Stability against breakup of charges (−3, −1, −2, +6) of masses (3, 2, 2, 1) in a plane

Four point charges move in a continuous plane, with H = Σ pᵢ²/2mᵢ + Σᵢ<ⱼ qᵢqⱼ/rᵢⱼ and ħ = 1. Particles 1 to 4 have charges −3, −1, −2, +6 and masses 3, 2, 2, 1. E is the bottom of the spectrum, at zero total momentum. Labels such as 14 name groups of particles. Is there a bound state, and by how much?

All bounds are rounded outwards (lower ones down, upper ones up). Percentages come from the printed numbers and, except the first trial function's, are rounded down.

By the HVZ theorem the continuum starts at the lowest breakup into two fragments. A trial energy proves binding only against lower bounds on those. A fragment with no attraction counts as 0, and a pair with attraction −g/r and ν = 1/mᵢ + 1/mⱼ has −2g²/ν. Triples are bounded below by a verified local energy (Barta) or by their pairs. Upper bounds come from Gaussians or from their own breakups. Rounded outwards:
14: g = 18, ν = 4/3, energy −486
24: g = 6, ν = 1.5, energy −48
34: g = 12, ν = 1.5, energy −192
124: [−511.45, −508.84], at least 4.6% below its pair 14
134: [−583.32, −580.94], at least 19% below its pair 14
234: [−227.96, −226.93], at least 18% below its pair 34

The breakups are:
fragments | their charges | energy
134 + 2 | +1, −1 | [−583.32, −580.94]
124 + 3 | +2, −2 | [−511.45, −508.84]
14 + 23 | +3, −3 | −486
234 + 1 | +3, −3 | [−227.96, −226.93]
12 + 34 | −4, +4 | −192
13 + 24 | −5, +5 | −48
123 + 4 | −6, +6 | 0
The lowest is 134 + 2. If the lowest breakup has oppositely charged fragments, their 1/r tail binds them. Here every breakup is of that type. So the system is bound whatever a trial function gives.

A first trial function is exp(−Σ aᵢⱼrᵢⱼ²), with a₁₄ = 280, a₂₄ = 0.82, a₃₄ = 34 and the rest zero. Its kinetic energy is Σaν ≈ (280 × 4/3 + 0.82 × 1.5 + 34 × 1.5) ≈ 426. Each ⟨1/r⟩ is √(2π/Ω), where Ω is the pair's resistance in a network of conductances aᵢⱼ: Ω₁₂ = 1.223, Ω₁₃ = 0.03298, Ω₁₄ = 0.003571, Ω₂₃ = 1.249, Ω₂₄ = 1.220, Ω₃₄ = 0.02941. The potential energy is 3 × 2.267 + 6 × 13.80 − 18 × 41.95 + 2 × 2.243 − 6 × 2.269 − 12 × 14.62 ≈ −850. The total, about −424, is 27% short of −583.32.

Sums of such Gaussians, with every aᵢⱼ locally optimized as a random search adds terms, under a growing cap on their widths, give in ball arithmetic the upper bounds U. Margins are relative, and rounded down.
Gaussians | U | margin below −583.32 | below −580.94 (no proof) | seconds
1 | −448 | −23.2% | −22.9% | 0.02
3 | −548 | −6.06% | −5.68% | 0.05
8 | −578 | −0.913% | −0.507% | 0.2
20 | −583.73 | 0.0702% | 0.480% | 0.6
60 | −585.32 | 0.342% | 0.753% | 1.5
200 | −585.51 | 0.375% | 0.786% | 7.5

U first passes −583.32 with 20 Gaussians. The system is bound, by at least 2.19. A separate splitting of H into triples gives E ≥ −596.0, so the binding energy is at most 15.1.

In the last trial state (⟨1/r⟩ is rounded so as to raise the energy, and ⟨r⟩ is uncertified):
pairs | qᵢqⱼ | ⟨1/r⟩ | ⟨r⟩ | ⟨r⟩ of the pair alone
12 | +3 | 7.8946 | 0.251 | –
13 | +6 | 21.939 | 0.0750 | –
14 | −18 | 53.242 | 0.0376 | 0.0370
23 | +2 | 7.0465 | 0.260 | –
24 | −6 | 8.3471 | 0.252 | 0.125
34 | −12 | 27.665 | 0.0719 | 0.0625